Ground state of 6 logarithmic charges on the interval (0, 1) beside 2 fixed charges

6 classical unit charges move on the interval (0, 1), with the pair energy −ln|x − x′|. Each also has the energy U(x) = −2 ln|x| − 5 ln|x − 1|, from a charge 2 fixed at 0 and a charge 5 fixed at 1. Find the lowest energy E₀, and how close small clusters come to it from below.

Bounds are rounded outwards (lower ones down, upper ones up). Gaps come from the printed bounds.

With the order fixed, every term is convex, so the energy lies above its tangent plane and a stationary point is that sector's minimum. Following Stieltjes, let y = Π(x − x_i). The force on x_i from the other mobile charges is y″/(2y′), and must equal U′ = −2/x − 5/(x − 1). So (x² − x)y″ + (14x − 4)y′ vanishes at all 6 zeros of y, and is a multiple of y. The leading power fixes the factor as 114.

The operator acts as x ↦ 14x − 4, x² ↦ 30x² − 10x, x³ ↦ 48x³ − 18x², x⁴ ↦ 68x⁴ − 28x³, x⁵ ↦ 90x⁵ − 40x⁴, x⁶ ↦ 114x⁶ − 54x⁵. Matching powers from the top, each coefficient is the one before times −9/4, −20/23, −14/33, −3/14, −1/10, −2/57, so y is proportional to the shifted Jacobi polynomial 19228x⁶ − 43263x⁵ + 37620x⁴ − 15960x³ + 3420x² − 342x + 12, with zeros at 0.074, 0.168, 0.287, 0.424, 0.572, 0.725.

The energy needs only symmetric functions. The discriminant Π(x_i − x_j)² is 2⁻¹²·3¹¹·5⁵·11⁻⁷·13³·19⁻⁵·23⁻⁹, while |y(0)| = 3·11⁻¹·19⁻¹·23⁻¹ and |y(1)| = 2⁻²·5·13·19⁻¹·23⁻¹. So
E₀ = 16 ln 2 − 7.5 ln 3 − 7.5 ln 5 + 5.5 ln 11 − 6.5 ln 13 + 9.5 ln 19 + 11.5 ln 23,
which lies between 51.326585 and 51.326586.

Cluster bounds, for comparison. Averaging over all subsets of m charges, E is 30/(m(m − 1)) times the mean energy of a subset in the weaker field tU, with t = (m − 1)/5. The same equation gives a subset's minimum. The last column is the gap per pair, relative to the unit coupling.
m | t | polynomial | best positions | minimum | factor | lower bound | gap
2 | 1/5 | 76x² − 57x + 6 | 0.127, 0.623 | 2.82722 | 15 | 42.408 | 59%
3 | 2/5 | 6536x³ − 7353x² + 2223x − 156 | 0.101, 0.353, 0.671 | 9.37963 | 5 | 46.898 | 30%
4 | 3/5 | 78926x⁴ − 118389x³ + 58311x² − 10659x + 561 | 0.088, 0.251, 0.465, 0.697 | 19.62488 | 5/2 | 49.062 | 15%
5 | 4/5 | 5352984x⁵ − 10036845x⁴ + 6838290x³ − 2067390x² + 267995x − 11284 | 0.079, 0.199, 0.353, 0.53, 0.714 | 33.59939 | 3/2 | 50.399 | 6.2%